A one-dimensional cluster ABCD with contact forces

The real line holds one particle A of mass 2, one particle B of mass 4, one particle C of mass 1 and a fixed centre D. H = Σpᵢ²/2mᵢ + Σgᵢⱼδ(xᵢ − xⱼ) over six pairs (ħ = 1), where g(AB) = −4, g(AC) = −1, g(AD) = −1, g(BC) = −2, g(BD) = 1 and g(CD) = −1. Is ABCD stable, and where is the bottom E of its spectrum?

Decimal bounds, including those on the margin of stability, are rounded outwards (lower ones down, upper ones up). Percentages come from the printed bounds.

A pair of reduced mass μ has the cusp exp(−κ|x|), with κ = −μg: κ(AB) = 4 × 4/3 = 16/3, κ(AC) = 1 × 2/3 = 2/3, κ(AD) = 1 × 2 = 2, κ(BC) = 2 × 4/5 = 8/5, κ(BD) = −1 × 4 = −4 and κ(CD) = 1 × 1 = 1. So AB is bound at −½ × 16/3 × 4 = −32/3, AC is bound at −½ × 2/3 × 1 = −1/3, AD is bound at −½ × 2 × 1 = −1, BC is bound at −½ × 8/5 × 2 = −8/5 and CD is bound at −½ × 1 × 1 = −1/2.

Share each particle's kinetic energy equally among its attractive pairs (three for A, two for B, three for C), which then have reduced masses μ(AB) = 24/7, μ(AC) = 2, μ(AD) = 6, μ(BC) = 24/11 and μ(CD) = 3. Dropping the BD repulsion leaves E ≥ −Σμg²/2 = −5743/154 ≥ −37.2923.

Barta: E is at least the least Hψ/ψ of any positive ψ. The product ψ of the six cusps cancels every δ, and decays in each gap at the rate a = Σκ of the pairs spanning it. With vᵢ = −∂ᵢ ln ψ/mᵢ, the twelve orderings up to reflection have
ordering | a | v | Hψ/ψ = −Σ½mv²
ABCD | 8, 4/15, −1 | −4, 29/15, 19/15, 0 | −437/18
ABDC | 8, 4/15, 49/15 | −4, 29/15, 0, 49/15 | −2593/90
ACBD | 8, 149/15, −1 | −4, −29/15, 41/15, 0 | −2953/90
ACDB | 8, 149/15, 44/15 | −4, −29/15, 0, 11/15 | −341/18
ADBC | 8, 3, 49/15 | −4, 0, −1/15, 49/15 | −1921/90
ADCB | 8, 3, 44/15 | −4, 0, 1/15, 11/15 | −1537/90
BACD | 44/15, 4/15, −1 | −11/15, 4/3, 19/15, 0 | −329/90
BADC | 44/15, 4/15, 49/15 | −11/15, 4/3, 0, 49/15 | −737/90
BCAD | 44/15, 3, −1 | −11/15, −1/15, 2, 0 | −457/90
BDAC | 44/15, 149/15, 49/15 | −11/15, 0, 10/3, 49/15 | −1577/90
CABD | 49/15, 149/15, −1 | −49/15, −10/3, 41/15, 0 | −565/18
CBAD | 49/15, 3, −1 | −49/15, 1/15, 2, 0 | −841/90
The least value, in ACBD, proves E ≥ −2953/90 ≥ −32.8112. The rate between D and ABC is −1, so ψ is not normalizable and is no trial state.

The v need not be a gradient. Squaring ∂ᵢ + mᵢvᵢ proves E ≥ −max Σ½mv² whenever the separation speeds of two neighbours, before and after their exchange, add up to at least −2g: 8 for AB, 2 for AC, 2 for AD, 4 for BC, −2 for BD and 2 for CD. The centre D keeps v = 0. The optimum rounds to this, with v reversed and negated in mirror images.
ordering | v | Σ½mv²
ABCD | −4.07, 0.01, 0.87, 0 | 16.94355
ABDC | −2.93, 1.46, 0, 2.87 | 16.96655
ACBD | −3.04, −1.29, 1.85, 0 | 16.91865
ACDB | −3.92, −1.78, 0, 0 | 16.9506
ADBC | −3.73, 0, −0.54, 2.2 | 16.9161
ADCB | −3.54, 0, 0.22, 1.48 | 16.9366
BACD | −2.72, 1.2, 1.23, 0 | 16.99325
BADC | −2.2, 1.41, 0, 3.23 | 16.88455
BCAD | −2.69, −0.43, 1.54, 0 | 16.93625
BDAC | 0, 0, 3.41, 3.27 | 16.97455
CABD | −2.71, −2.46, 1.9, 0 | 16.94365
CBAD | −3.65, −1.91, 1.73, 0 | 16.95035
In ABDC, for instance, AB has 4.39 + 3.61 = 8 with BADC, BD has −1.46 − 0.54 = −2 with ADBC and DC has 2.87 − 0.87 = 2 with ABCD. Hence E ≥ −16.99325.

For an upper bound, let the rate in a gap depend freely on the two groups that it separates: a = 7.1 for A–BCD, 7.1 for B–ACD, 3.1 for C–ABD, 2.6 for D–ABC, 3.8 for AB–CD, 8.9 for AC–BD and 7 for AD–BC.
ordering | probability, rounded to sum to 1 | v | Σ½mv² | contacts Σga
ABCD | 0.1244 | −3.55, 0.825, 1.2, 0 | 14.68 | −28.4 − 7.6 − 2.6 = −38.6
ABDC | 0.1044 | −3.55, 0.825, 0, 3.1 | 18.77 | −28.4 + 3.8 − 3.1 = −27.7
ACBD | 0.0531 | −3.55, −1.8, 1.575, 0 | 19.18 | −7.1 − 17.8 + 2.6 = −22.3
ACDB | 0.0195 | −3.55, −1.8, 0, 1.775 | 20.52 | −7.1 − 8.9 + 7.1 = −8.9
ADBC | 0.0566 | −3.55, 0, 0.975, 3.1 | 19.31 | −7.1 + 7 − 6.2 = −6.3
ADCB | 0.0247 | −3.55, 0, −0.1, 1.775 | 18.91 | −7.1 − 7 − 14.2 = −28.3
BACD | 0.1244 | −1.775, 1.65, 1.2, 0 | 9.744 | −28.4 − 3.8 − 2.6 = −34.8
BADC | 0.1044 | −1.775, 1.65, 0, 3.1 | 13.83 | −28.4 − 3.8 − 3.1 = −35.3
BCAD | 0.0675 | −1.775, 0.1, 2.2, 0 | 11.15 | −14.2 − 7 − 2.6 = −23.8
BDAC | 0.0446 | −1.775, 0, 2.9, 3.1 | 19.52 | 7.1 − 8.9 − 3.1 = −4.9
CABD | 0.1217 | −3.1, −2.9, 1.575, 0 | 18.18 | −3.1 − 35.6 + 2.6 = −36.1
CBAD | 0.1547 | −3.1, −0.975, 2.2, 0 | 11.55 | −6.2 − 28 − 2.6 = −36.8
The unrounded entries give E ≤ −14.9918, and sums of 3, 8 and 24 such functions give −15.2879, −15.3754 and −15.4215 (1.0 s).

Against E ≤ −15.4215, relative gaps are 142% for shared kinetic energy, 113% for Barta and 9.9% for the unrounded v, whose bound is −16.9409 (20 ms). Dropping the BD repulsion lowers that to −18.286. Uncertified, the optimum's multipliers (and the trial state) give probability 0.107 (0.147) to CBAD, 0.159 (0.127) to CABD and 0.108 (0.118) to BADC, the trial state's three likeliest orderings, while ⟨δ⟩ is 5.37 (5.40) for AB, 2.09 (2.01) for AC, 3.56 (2.31) for AD, 2.32 (2.27) for BC, 0.01 (1.46) for BD and 2.14 (1.80) for CD.

The same bound on the fragments gives thresholds of at least −13.9225 for D + ABC, at least −12.1907 for C + ABD, −67/6 for AB + CD, at least −2.6346 for A + BCD, −13/5 for AD + BC, at least −2.4279 for B + ACD and −1/3 for AC + BD. So ABCD is stable, by at least 1.4990, or about 9.7% of |E|.